Anticommutation bounds for the Kitaev–Ising model on a 2×6 grid

With Pauli matrices X, Y, Z on 12 sites, H is the sum of
ZᵢZⱼ − 4XᵢXⱼ on i–j = 2–3, 4–5, 8–9, 10–11
ZᵢZⱼ − 4YᵢYⱼ on i–j = 1–2, 3–9, 4–10, 5–6, 7–8, 11–12
−3ZᵢZⱼ on i–j = 1–7, 2–8, 3–4, 5–11, 6–12, 9–10
Bound its lowest eigenvalue E₀.

Bounds, including those on the stars' eigenvalues, are rounded outwards (lower ones down, upper ones up). Percentages come from the printed bounds.

The 26 terms alone give E₀ ≥ −10×1 − 10×4 − 6×3 = −68. If strings P anticommute in pairs, (Σ cP)² = Σ c². Split H into such groups, and add up their minima:
  −4X₂X₃ − 4Y₃Y₉ − 3Z₃Z₄ ≥ −√41
  −4X₄X₅ − 4Y₅Y₆ − 3Z₅Z₁₁ ≥ −√41
  −4X₈X₉ − 4Y₇Y₈ − 3Z₂Z₈ ≥ −√41
  −4X₁₀X₁₁ − 4Y₄Y₁₀ − 3Z₉Z₁₀ ≥ −√41
  −4Y₁Y₂ − 3Z₁Z₇ ≥ −5
  −4Y₁₁Y₁₂ − 3Z₆Z₁₂ ≥ −5
  the 10 terms left, one by one, ≥ −10
So E₀ ≥ −10×1 − 4×√41 − 2×5 ≥ −45.613.

Halving some terms between two groups does better:
  −4X₂X₃ − 4Y₁Y₂ − 3Z₂Z₈ ≥ −√41
  Z₄Z₅ − 2Y₅Y₆ ≥ −√5
  −4X₄X₅ − 4Y₄Y₁₀ − 3Z₃Z₄ ≥ −√41
  Z₈Z₉ − 2Y₇Y₈ ≥ −√5
  −4X₈X₉ − 4Y₃Y₉ − 3Z₉Z₁₀ ≥ −√41
  −4X₁₀X₁₁ − 4Y₁₁Y₁₂ − 3Z₅Z₁₁ ≥ −√41
  −2Y₅Y₆ − 3Z₆Z₁₂ ≥ −√13
  −2Y₇Y₈ − 3Z₁Z₇ ≥ −√13
  the 8 terms left, one by one, ≥ −8
So E₀ ≥ −8×1 − 4×√41 − 2×√5 − 2×√13 ≥ −45.296.

Or split H into stars, each with half of each of one site's bonds. Their lowest eigenvalues are at least −3.001 for {1,6,7,12} and −3.965 for {2,3,4,5,8,9,10,11}, so E₀ ≥ −43.724.

From above, take a stabilizer state with Y₁Y₂ = Y₃Y₉ = Y₄Y₁₀ = Y₅Y₆ = Y₇Y₈ = Y₁₁Y₁₂ = +1 and Z₁Z₂ = Z₃Z₉ = Z₄Z₁₀ = Z₅Z₆ = Z₇Z₈ = Z₁₁Z₁₂ = −1. The other 14 terms average 0, as each anticommutes with one of these (Z₂Z₃ with Y₁Y₂, X₂X₃ with Z₁Z₂, Z₄Z₅ with Y₄Y₁₀, X₄X₅ with Z₄Z₁₀, Z₈Z₉ with Y₃Y₉, X₈X₉ with Z₃Z₉, Z₁₀Z₁₁ with Y₄Y₁₀, X₁₀X₁₁ with Z₄Z₁₀, …). So E₀ ≤ −6×4 − 6×1 = −30.

A Lanczos vector on 4096 states certifies E₀ ≤ −38.89317. Relative to that upper bound, the groups are 16% off, the stars 12% and the stabilizer state 23%. A moment bound minimizes ⟨H⟩ requiring only ⟨O†O⟩ ≥ 0, for O in the span of 1 and:
  the 36 single Paulis (39 moments after symmetry): E₀ ≥ −65.210, 68% off
  the 26 terms, knowing only which anticommute (Lovász): E₀ ≥ −43.312, 11% off
  the terms, with their true products (90 moments): E₀ ≥ −41.607, 7.0% off
  + all strings on a site or bond (379 moments, 0.2 s): E₀ ≥ −39.776, 2.3% off
  + products of touching terms (683 moments, 0.7 s): E₀ ≥ −38.947, 0.14% off
  + products of any two terms (2591 moments, 30 s): E₀ ≥ −38.8935, <0.001% off

Uncertified means of each type of term:
term | Lovász | last relaxation | a ground state
ZZ on 2–3, 4–5, 8–9, … | −0.749 | −0.044 | −0.044
XX | 0.534 | 0.365 | 0.364
ZZ on 1–2, 3–9, 4–10, … | −0.845 | −0.893 | −0.893
YY | 0.663 | 0.734 | 0.734
ZZ on 1–7, 2–8, 3–4, … | 0.600 | 0.551 | 0.551